A four-state model of the π population of C2 in 3-borylpyridine, bounded by hand

3-Borylpyridine, C₅H₆BN, is the planar ring N–CH–C(BH₂)–CH–CH–CH, numbered 1 to 6 in that order, with B7 on C3. The ring atoms lie on a circle in the yz plane, with z pointing from its centre to N1 and numbers increasing from +z towards +y, and outside bonds are radial (120° angles within substituents). It has N1–C2 = 1.33, C2–C3 = 1.42, C3–C4 = 1.41, C4–C5 = 1.39, C5–C6 = 1.40, C6–N1 = 1.33, C3–B7 = 1.55, C–H = 1.09 and B–H = 1.19 Å. Take the Coulomb Hamiltonian Ĥ of 6 π electrons (42 more are frozen) in 7 orbitals: π₁² π₂² π₃² of Hartree–Fock (RHF) in cc-pVDZ, and the 4 virtual π combinations closest to the STO-3G space. A is the π population of C2, the number of electrons in its atomic orbital. Atomic orbitals are the valence STO-3G functions, projected on the active orbitals and Löwdin-orthogonalized.

Keep only the RHF determinant Φ and the normalized parts π₂² → π₅² of ĤΦ, π₃ → π₅ of AΦ and π₂ π₃ → π₄ π₅ of ĤΦ. In that order, rounding defines a finite model. With rows separated by semicolons, the energy above Φ's, in 0.01 Eh, is
H = [0, 7, 0, 7; 7, 74, 1, 3; 0, 1, 38, 1; 7, 3, 1, 74],
and A = 0.878 + 0.01B, with
B = [0, 0, 37, 0; 0, 53, 0, 0; 37, 0, 8, 8; 0, 0, 8, 15].
Enclose ⟨B⟩ in the lowest eigenvector ψ of H, whose eigenvalue is E₀. Bounds are rounded outwards.

The bounds on s² and 2sΔ, and the second proof's energy U, are rounded up before they are used. Widths and the percentage come from the printed numbers.

Without its first row and column, H has Gershgorin discs that start at 74 − 1 − 3 = 70, 38 − 1 − 1 = 36 and 74 − 3 − 1 = 70. By interlacing, its second eigenvalue is at least β = 36. The discs of B give −37 ≤ B ≤ 53. A trial vector with mean energy U and variance σ² is within an angle of ψ whose sine s obeys s² ≤ σ²/(σ² + (β − U)²). If B has mean b and variance Δ² in it, splitting ψ along and across it gives b − 2sΔ − s²(b + 37) ≤ ⟨B⟩ ≤ b + 2sΔ + s²(53 − b).

Φ itself has U = b = 0, σ² = 7² + 7² = 98 and Δ² = 37² = 1369. So s² ≤ 98/(98 + 36²) ≈ 0.0704, 2sΔ ≤ 19.7, and ⟨B⟩ lies in [−23, 24].

First-order perturbation theory gives (1, −7/74, 0/38, −7/74), and 20 times that rounds to v = (20, −2, 0, −2). Then v·v = 408, Hv = (−28, −14, −4, −14) and Bv = (0, −106, 724, −30), so U = −504/408 ≈ −1.23529, σ² = 1192/408 − U² ≈ 1.3956, b = 272/408 ≈ 0.667 and Δ² = 536312/408 − b² ≈ 1314. So s² ≤ 1.3956/(1.3956 + 37.235²) ≈ 0.00101, 2sΔ ≤ 2.31, and ⟨B⟩ lies in [−1.7, 3.1].

Correcting each entry but the first by its residual over H_ii − U gives (20, −2 + 16.5/75.2, 4/39.2, −2 + 16.5/75.2), and 5 times that rounds to v = (100, −9, 1, −9). Then v·v = 10163, Hv = (−126, 8, 20, 8) and Bv = (37, −477, 3636, −127), so U = −12724/10163 ≈ −1.2519925, σ² = 16404/10163 − U² ≈ 0.046605, b = 12772/10163 ≈ 1.257 and Δ² = 13465523/10163 − b² ≈ 1323. So s² ≤ 0.046605/(0.046605 + 37.252²) ≈ 3.36×10⁻⁵, 2sΔ ≤ 0.422, and ⟨B⟩ lies in [0.83, 1.69].

A second proof needs no gap. If H + λB − L is positive, its mean in ψ gives λ⟨B⟩ ≥ L − E₀ ≥ L − U, with U = −1.2519 from the last v. Each L is just under the lowest eigenvalue of H + λB, found numerically, at the best of 12 round λ of each sign. For λ = 0.005 and L = −1.2498 that matrix is [1.2498, 7, 0.185, 7; 7, 75.5148, 1, 3; 0.185, 1, 39.2898, 1.04; 7, 3, 1.04, 75.3248]. Eliminating from the last row up, exactly but shown rounded, leaves [0.59928, 6.72121, 0.08835; 6.72121, 75.39532, 0.95858; 0.08835, 0.95858, 39.27544], then [0.59909, 6.71905; 6.71905, 75.37192], and finally 0.59909 − 6.71905²/75.37192 ≈ 0.0001. All pivots are positive, so ⟨B⟩ ≥ (−1.2498 + 1.2519)/0.005 = 0.42.

For λ = −0.005 and L = −1.2584 that matrix is [1.2584, 7, −0.185, 7; 7, 74.9934, 1, 3; −0.185, 1, 39.2184, 0.96; 7, 3, 0.96, 75.1834]. Eliminating from the last row up, exactly but shown rounded, leaves [0.60666, 6.72068, −0.27438; 6.72068, 74.87369, 0.96169; −0.27438, 0.96169, 39.20614], then [0.60474, 6.72741; 6.72741, 74.8501], and finally 0.60474 − 6.72741²/74.8501 ≈ 9×10⁻⁵. All pivots are positive, so ⟨B⟩ ≤ (−1.2584 + 1.2519)/(−0.005) = 1.3.

The two intervals are about equally wide. Together they put ⟨B⟩ in [0.83, 1.3], and this model's ⟨A⟩ in [0.8863, 0.891]. Diagonalization (uncertified) gives E₀ = −1.2532, a second eigenvalue of 38.0 against β = 36, and ⟨B⟩ = 0.862, of whose size the width is 55%. With all ¹A′ states of these orbitals, ⟨A⟩ would be 0.912; the bounds cover neither the truncation nor the rounding.